The lowest energy per electron in the attractive Hubbard model on the trellis lattice

Spin-½ electrons move on an infinite two-dimensional lattice with sites A and B in each cell. Each cell's bonds, with the far end's cell offset in brackets, are of three types:
  α (legs): A–A(1,0), B–B(1,0)
  β (rungs): A–B
  γ (between ladders): B–A(0,1), B–A(1,1)
Each site has five bonds.

  H = −Σ_bonds t T_ij + Σ_sites U d_i,

with T_ij = Σ_σ (c†_iσ c_jσ + h.c.), n_i = n_i↑ + n_i↓ and d_i = n_i↑ n_i↓. Here t = 1 and U = −6. What is the least x = x_c for which H + xN ≥ 0 at every electron number N? Then −x_c is the infimum of the energy per electron.

Bounds are rounded outwards (lower ones down, upper ones up), and Lanczos's values of Δ up. Percentages come from the printed bounds.

A lower bound on x_c. A pair of energy Δ shows that x_c ≥ −Δ/2. At wave vector k the one-electron levels solve ε² + (4 cos k₁)ε − 1 − 2 cos k₁ − 2 cos k₂ + 2 cos 2k₁ − 2 cos(k₁ + k₂) = 0. Apply c†_A↑ c†_A↓ + c†_B↑ c†_B↓, summed over the cells R with phase exp(ik·R) at k = (0, 0), to the empty lattice. Lanczos's recursion from this state has the diagonal elements −6, −2.4, −148/155, ≈−2.4962, ≈−1.7628 and squared couplings 20, 19.84, 16650/961, ≈16.027. Numbers marked ≈ are rounded from exact fractions, which the later steps use. Two vectors give Δ = −4.2 − √(3.24 + 20) ≤ −9.0207, and further ones −9.8404, −10.1247 and −10.2446.
A larger basis has every configuration, up to translation, that H reaches in a few steps from a pair within one site. With 152 of them, the lowest Δ is about −10.308 at k = (0, 0), −10.004 at (0, π/2), −9.486 at (0, π), −8.307 at (2π/3, −2π/3), −7.739 at (2π/3, 2π/3), −7.257 at (π, 0) and −7.263 at (π, π/2). At k = (0, 0) the proved bounds are:
steps | configurations | x_c is at least
1 | 12 | 4.5519
2 | 32 | 4.9401
3 | 62 | 5.0770
4 | 102 | 5.1301
6 | 212 | 5.1653
9 | 452 | 5.1752
12 | 782 | 5.1767
One electron at k = (0, 0) has energy at most −5.0000, so x_c ≥ 5, which is no better.

An upper bound. Spread the terms of one cell of H + xN over equivalent places in a cluster operator h, or in several (I, II, …). The whole is then a positive sum of symmetric copies of these, so if the empty state is lowest in each, it is an exact ground state. The table has the least x for which this was proved, with each type of term's total shared equally and with the shares optimized. In equal sharing, each of several clusters counts once for every symmetric copy that it has per cell. All sites are equivalent. Sites are named by position, so B10 is site B of cell (1,0).
row | sites | bonds | equal weights | optimized | excess over 5.1767 | seconds
(a) | B00 A01; A00 A10; A00 B00 | 1γ; 1α; 1β | 6.721 | 6.721 | 30% | <0.1
(b) | B00 A01 A11; A00 B00 A10 | 1α 2γ; 1α 1β | 9.231 | 6.295 | 22% | 0.1
(c) | A00 B00 B10 A11 | 1α 1β 2γ | 7.022 | 6.060 | 17% | <0.1
(d) | A00 B00 A10 B10 A11 | 2α 2β 2γ | 6.502 | 5.944 | 15% | 0.1
(e) | A00 B00 A01 B10 A11 | 2α 1β 3γ | 6.493 | 5.912 | 14% | 0.1
(f) | B00 A01 B10 A11 B11 A21 | 3α 1β 4γ | 6.585 | 5.792 | 12% | 0.3
(g) | A00 B00 A01 A10 B10 A11 A21 | 4α 2β 4γ | 6.397 | 5.736 | 11% | 0.7
(h) | B00 A01 A10 B10 A11 B20 A21 | 4α 1β 5γ | 6.607 | 5.722 | 11% | 1

Row (a), with sites numbered from 1 as listed, has bonds γ 12 in I, α 12 in II and β 12 in III. At x = 6.73, take
  h on I = −2 T_12 − 4.8(d_1 + d_2)/2 + 5.384(n_1 + n_2)/2.
  h on II = −2 T_12 − 4.8(d_1 + d_2)/2 + 5.384(n_1 + n_2)/2.
  h on III = −T_12 − 2.4(d_1 + d_2)/2 + 2.692(n_1 + n_2)/2.
With 1, 2, … electrons the lowest levels are all positive: about 0.69, 0.008, 3.68, 5.97 on I; 0.69, 0.008, 3.68, 5.97 on II; 0.35, 0.004, 1.84, 2.98 on III. So x_c ≤ 6.73. The table's 6.721 has a separate certificate, not shown, with less rounded coefficients.

Row (b) has bonds α 23, γ 12 13 in I and α 13, β 12 in II. At x = 6.3, take
  h on I = −0.513 T_23 − 2(T_12 + T_13)/2 − 2.905 d_1 − 3.126(d_2 + d_3)/2 + 2.771 n_1 + 3.559(n_2 + n_3)/2.
  h on II = −1.487 T_13 − T_12 − 4.273 d_1 − 0.177 d_2 − 1.519 d_3 + 3.778 n_1 + 0.75 n_2 + 1.742 n_3.
The levels are all positive: about 0.42, 0.002, 1.80, 2.72, 5.43, 6.63 on I; 0.26, 0.006, 0.87, 1.46, 4.80, 6.57 on II. So x_c ≤ 6.3. The table's 6.295 has a separate certificate.

Row (e) has bonds α 24 35, β 12, γ 23 25 45. At x = 5.92, take
  h = −1.722 T_24 − 0.278 T_35 − T_12 − 0.964 T_23 − 0.964 T_25 − 0.072 T_45 − 0.653 d_1 − 7.222 d_2 − 1.155 d_3 − 1.672 d_4 − 1.298 d_5 + 0.899 n_1 + 6.314 n_2 + 1.285 n_3 + 1.947 n_4 + 1.395 n_5.
The levels are all positive: about 0.29, 0.007, 0.77, 1.11, 2.27, 2.70, 3.98, 4.41, 9.61, 11.68. So x_c ≤ 5.92. The table's 5.912 has a separate certificate.

Row (f) has bonds α 13 24 46, β 45, γ 12 14 34 36. At x = 5.8, take
  h = −2(T_24 + T_46)/2 − T_45 − 2(T_14 + T_34)/2 − 1.767(d_1 + d_3)/2 − 1.767(d_2 + d_6)/2 − 7.583 d_4 − 0.883 d_5 + 2.006(n_1 + n_3)/2 + 2.006(n_2 + n_6)/2 + 6.585 n_4 + 1.003 n_5.
The levels are all positive: about 0.22, 0.006, 0.80, 1.00, 1.81, 2.01, 2.86, 3.04, 3.93, 4.08, 9.33, 11.20. So x_c ≤ 5.8. The table's 5.792 has a separate certificate.

Row (h) is best, and equal weights reach only 6.397. Result: 5.1767 ≤ x_c ≤ 5.722. So no larger complex can lie more than 0.5453 per electron below the best of the trial states. The upper bound comes from row (h), by a separate certificate that is not shown.